Replacing the long-range repulsion in a C₈H₆ hydrocarbon with one triangle and one heptagon by a short-range lower bound

The molecule is C₈H₆, with the SMILES C1=CC=C2C=C2C=C1. Its eight carbons, numbered in that order, have one π orbital each, and the nine bonds are 1–2–…–8, 1–8 and 4–6. The Hamiltonian is H = −Σ tᵢⱼhᵢⱼ + U Σ nᵢ↑nᵢ↓ + Σ Vᵢⱼ(nᵢ − 1)(nⱼ − 1), where hᵢⱼ = Σσ (c†ᵢσ cⱼσ + h.c.) hops along a bond. The hopping tᵢⱼ is 2.2 eV on 4–6, and 2.4 eV on the other bonds, with U = 11.26 eV. The geometry is idealized as flat, with bonds of 1.4 Å and regular rings. The last sum has each pair of atoms once. At r Å apart, Vᵢⱼ is Ohno's form U/√(1 + (Ur/14.4)²) rounded to 0.01 eV, which at the shortest distances gives 7.59 eV at 1.40 Å, 5.09 eV at 2.523 Å and 4.69 eV at 2.79 Å.

E₀ is the lowest energy of this finite Pariser–Parr–Pople model with eight π electrons. How much of the repulsion can a short-range model keep, while staying below it as an operator?

Bounds are rounded outwards (lower ones down, upper ones up), and the uniform repulsion W is rounded down. Errors come from the printed numbers.

Up to one-body terms the repulsion is ½Σᵢⱼ Vᵢⱼnᵢnⱼ, with Vᵢᵢ = U. Its rows for inequivalent atoms are:
atom 1: 11.26, 7.59, 5.09, 4.24, 3.22, 4.24, 5.09, 7.59
atom 2: 7.59, 11.26, 7.59, 5.09, 3.52, 4.24, 4.24, 5.09
atom 3: 5.09, 7.59, 11.26, 7.59, 4.69, 5.09, 4.24, 4.24
atom 4: 4.24, 5.09, 7.59, 11.26, 7.59, 7.59, 5.09, 4.24
atom 5: 3.22, 3.52, 4.69, 7.59, 11.26, 7.59, 4.69, 3.52

Put xᵢ = nᵢ − ρᵢ, with ρ = (1.19, 0.83, 1.22, 0.79, 1.13, 0.79, 1.22, 0.83) rounded from the symmetry-averaged density of H's numerical ground state, so that Σxᵢ = 0; all eigenvalues below are on such neutral vectors. If V − W is positive semidefinite on them, dropping ½x·(V − W)x can only lower the energy. This is Onsager's argument, and it leaves the repulsion W and a one-body potential. The simpler model's ground state, tried in the full H, also gives an upper bound. A uniform on-site W can be as large as V's least eigenvalue, 1.991 eV, whose charge pattern is (0.49, −0.46, 0.35, −0.21, 0.15, −0.21, 0.35, −0.46). With W = 1.99 eV, the dropped term's mean in H's numerical ground state is spread over V's eigenvectors as follows.

eigenvalue v | ⟨x²⟩ along it | ½(v − 1.99)⟨x²⟩
1.991 | 0.7430 | 0.0004
2.043 | 0.6764 | 0.018
2.996 | 0.5338 | 0.269
3.997 | 0.4621 | 0.464
5.251 | 0.3824 | 0.624
10.819 | 0.1755 | 0.775
13.407 | 0.1497 | 0.855

A small semidefinite program then chooses, for each of three ranges, a W that is positive semidefinite on neutral vectors and makes that mean nearly least, and V − W ⪰ 0 is checked exactly after rounding. The table has one entry of each symmetry class where some W isn't 0.

atom or pair | V | W on-site | W up to one bond | W up to two bonds
1 | 11.26 | 2.12 | 5.36 | 6.92
2 | 11.26 | 1.69 | 4.61 | 7.01
3 | 11.26 | 1.97 | 4.02 | 7.01
4 | 11.26 | 2.14 | 4.95 | 6.98
5 | 11.26 | 3.23 | 7.01 | 8.30
1–2 | 7.59 | 0 | 1.80 | 3.44
2–3 | 7.59 | 0 | 1.20 | 3.35
3–4 | 7.59 | 0 | 1.32 | 3.35
4–5 | 7.59 | 0 | 2.52 | 4.14
4–6 | 7.59 | 0 | 1.76 | 3.32
1–3 | 5.09 | 0 | 0 | 0.93
2–4 | 5.09 | 0 | 0 | 0.85
2–8 | 5.09 | 0 | 0 | 0.85
3–5 | 4.69 | 0 | 0 | 1.18
3–6 | 5.09 | 0 | 0 | 0.85

Each interacting model's energy is certified by Cholesky factorization in every spin sector, in about 5.9 s. The best determinant found gives −16.340 eV, which is 1.058 eV above the last row's upper bound. Errors are measured from that bound, as shares of this correlation energy.

W | largest eigenvalue of V − W | dropped term's mean in H's state | Σ⟨nᵢ↑nᵢ↓⟩ in the simpler model | E₀ ≥ | E₀ ≤ | lower bound's error
none (Hartree) | 13.41 | 6.111 | 2.04 | −24.592 | −15.943 | 680%
uniform on-site | 11.42 | 3.005 | 1.86 | −20.900 | −16.739 | 331%
on-site | 11.14 | 2.834 | 1.84 | −20.692 | −16.789 | 311%
up to one bond | 5.01 | 0.869 | 1.75 | −18.338 | −17.318 | 89%
up to two bonds | 0.47 | 0.124 | 1.72 | −17.525 | −17.396 | 12%
all of V | 0.00 | 0.000 | 1.71 | −17.399 | −17.398 | –

Cutting V off in the fluctuations x, while keeping the one-body potential, isn't safe. Taking U alone or U and the bonds' Vᵢⱼ as W leaves least eigenvalues of −9.27 and −11.04 eV in V − W, and gives energies of about −9.243 and −24.348 eV, the first of which is above E₀.